Bound states of a network with eleven attractive vertices and four leads

The wires are AB, AM, BC, BD, BE, FH, GJ, HI, IL, JK of length 1; DF, EG, KL, LM of length 2. Half-infinite leads start at F (two of them), I and M. A continuous ψ has the energy ∫ψ′² + Σαψ(vertex)², with α = −3/2 at A, B, D, E, F, G, H, I and K; α = −1/2 at J and L; α = 0 at C and M. Count the levels λ = −κ² below the continuum, and bound them.

Bounds on λ and κ are rounded outwards (lower ones down, upper ones up), and for the supersolution κ coth κℓ is rounded down and κ/sinh κℓ up. Percentages and factors come from the printed bounds, and are rounded up.

For given vertex values, named after the vertices, the least energy is approached with ψ linear on the wires and nearly constant on the leads:

A²/2 + 5B²/2 + C² + H²/2 + I²/2 + 3J²/2 + 3L²/2 + 3M²/2 − 2AB − 2AM − 2BC − 2BD − 2BE − DF − EG − 2FH − 2GJ − 2HI − 2IL − 2JK − KL − LM
= (C − B)² + (1/2)(A − 2B − 2M)² + (1/2)(H − 2F − 2I)² − 2(F + D/4 + I)² + (1/8)(D − 8B + 4I)² − (3/2)(I − 8B/3 + 2L/3)² + (3/2)(J − 2G/3 − 2K/3)² − (2/3)(G + 3E/4 + K)² + (3/8)(E − 8B/3 + 4K/3)² − (2/3)(K − 2B + 3L/4)² + (13/6)(B − 22L/13 − 12M/13)² − (381/104)(L + 404M/381)² + (1351/762)M².

With five negative squares, there are exactly five negative levels.

Cutting every wire at its midpoint lowers all levels, and forcing ψ = 0 at a vertex's neighbours raises the lowest. Either way, each attractive vertex is left at the centre of a star, whose κ solves one equation.

vertex | cut star | pinned star
A, H | κ[2 tanh(κ/2)] = 3/2, κ ≤ 1.307 | unbound: Σ1/ℓ = 2 ≥ 3/2
B | κ[4 tanh(κ/2)] = 3/2, κ ≤ 0.895 | unbound: Σ1/ℓ = 4 ≥ 3/2
D, E, G, K | κ[tanh(κ/2) + tanh(κ)] = 3/2, κ ≤ 1.133 | unbound: Σ1/ℓ = 3/2 ≥ 3/2
F | κ[2 + tanh(κ/2) + tanh(κ)] = 3/2, κ ≤ 0.544 | unbound: Σ1/ℓ = 3/2 ≥ 3/2
I | κ[1 + 2 tanh(κ/2)] = 3/2, κ ≤ 0.838 | unbound: Σ1/ℓ = 2 ≥ 3/2
J | κ[2 tanh(κ/2)] = 1/2, κ ≤ 0.723 | unbound: Σ1/ℓ = 2 ≥ 1/2
L | κ[tanh(κ/2) + 2 tanh(κ)] = 1/2, κ ≤ 0.461 | unbound: Σ1/ℓ = 2 ≥ 1/2

So λ₁ ≥ −1.71. No pinned star binds, though the network does.

For given vertex values, the least energy plus κ²∫ψ² is a quadratic form. Its matrix Q has the diagonal α + κ×(leads) + Σκ coth κℓ and the off-diagonals −κ/sinh κℓ. At κ = 1, (κ coth κℓ, κ/sinh κℓ) is (1.313, 0.851) for ℓ = 1; (1.037, 0.276) for ℓ = 2. Rounded down and applied to (25, 26, 17, 28, 43, 6, 52, 10, 7, 37, 40, 7, 7), Q gives

A: 1.126×25 − 0.851×(26 + 7) = 0.067
B: 3.752×26 − 0.851×(25 + 17 + 28 + 43) = 1.389
C: 1.313×17 − 0.851×26 = 0.195
D: 0.850×28 − 0.851×26 − 0.276×6 = 0.018
E: 0.850×43 − 0.851×26 − 0.276×52 = 0.072
F: 2.850×6 − 0.276×28 − 0.851×10 = 0.862
G: 0.850×52 − 0.276×43 − 0.851×37 = 0.845
H: 1.126×10 − 0.851×(6 + 7) = 0.197
I: 2.126×7 − 0.851×(10 + 7) = 0.415
J: 2.126×37 − 0.851×(52 + 40) = 0.37
K: 0.850×40 − 0.851×37 − 0.276×7 = 0.581
L: 2.887×7 − 0.851×7 − 0.276×(40 + 7) = 1.28
M: 3.350×7 − 0.851×25 − 0.276×7 = 0.243

Such a positive vector with no negative row (a supersolution) makes Q positive semidefinite, so λ₁ ≥ −1. In general Q has one negative pivot for each level below −κ². Take the pivots from A to M.

At κ = 0.993 they are 1.12, 3.09, 1.07, 0.553, 0.403, 2.63, 0.645, 0.840, 1.25, 0.986, 0.103, 1.39, 0.175, and at 0.992 the negative one is M's −0.24, so −0.9861 ≤ λ₁ ≤ −0.9840.
At κ = 0.893 they are 1.01, 2.74, 0.971, 0.334, −0.059, 4.09, 1.56, 0.727, 0.837, 1.37, 0.135, 1.53, 0.061, and at 0.892 the negative ones are E's −0.066 and M's −0.13, so −0.7975 ≤ λ₂ ≤ −0.7956.
At κ = 0.822 they are 0.931, 2.50, 0.895, 0.166, −0.979, 2.36, 0.676, 0.573, 0.353, 0.558, −0.837, 0.043, 1.71, and at 0.821 the negative ones are E's −1.0, K's −0.87 and L's −0.0084, so −0.6757 ≤ λ₃ ≤ −0.6740.
At κ = 0.505 they are 0.667, 1.46, 0.453, −1.27, 0.533, 0.915, −0.271, 0.317, −1.72, 9.80, 0.149, 1.58, 0.023, and at 0.504 the negative ones are D's −1.3, G's −0.28, I's −1.8 and M's −0.0023, so −0.2551 ≤ λ₄ ≤ −0.2540.
At κ = 0.371 they are 0.591, 1.07, 0.149, −6.18, 0.271, 0.106, −6.51, −0.294, 4.21, 2.67, −0.224, 1.33, 0.0080, and at 0.37 the negative ones are D's −6.3, G's −7.1, H's −0.30, K's −0.23 and M's −0.0080, so −0.13765 ≤ λ₅ ≤ −0.13690.

Against those upper bounds, κ² of the deepest cut stars overstates the binding energies by at most 74%, a factor of 2.2, 91%, a factor of 5.1 and a factor of 9.4, and the supersolution, with κ set just above the numerical ground state's, overstates the first by at most 1.7%.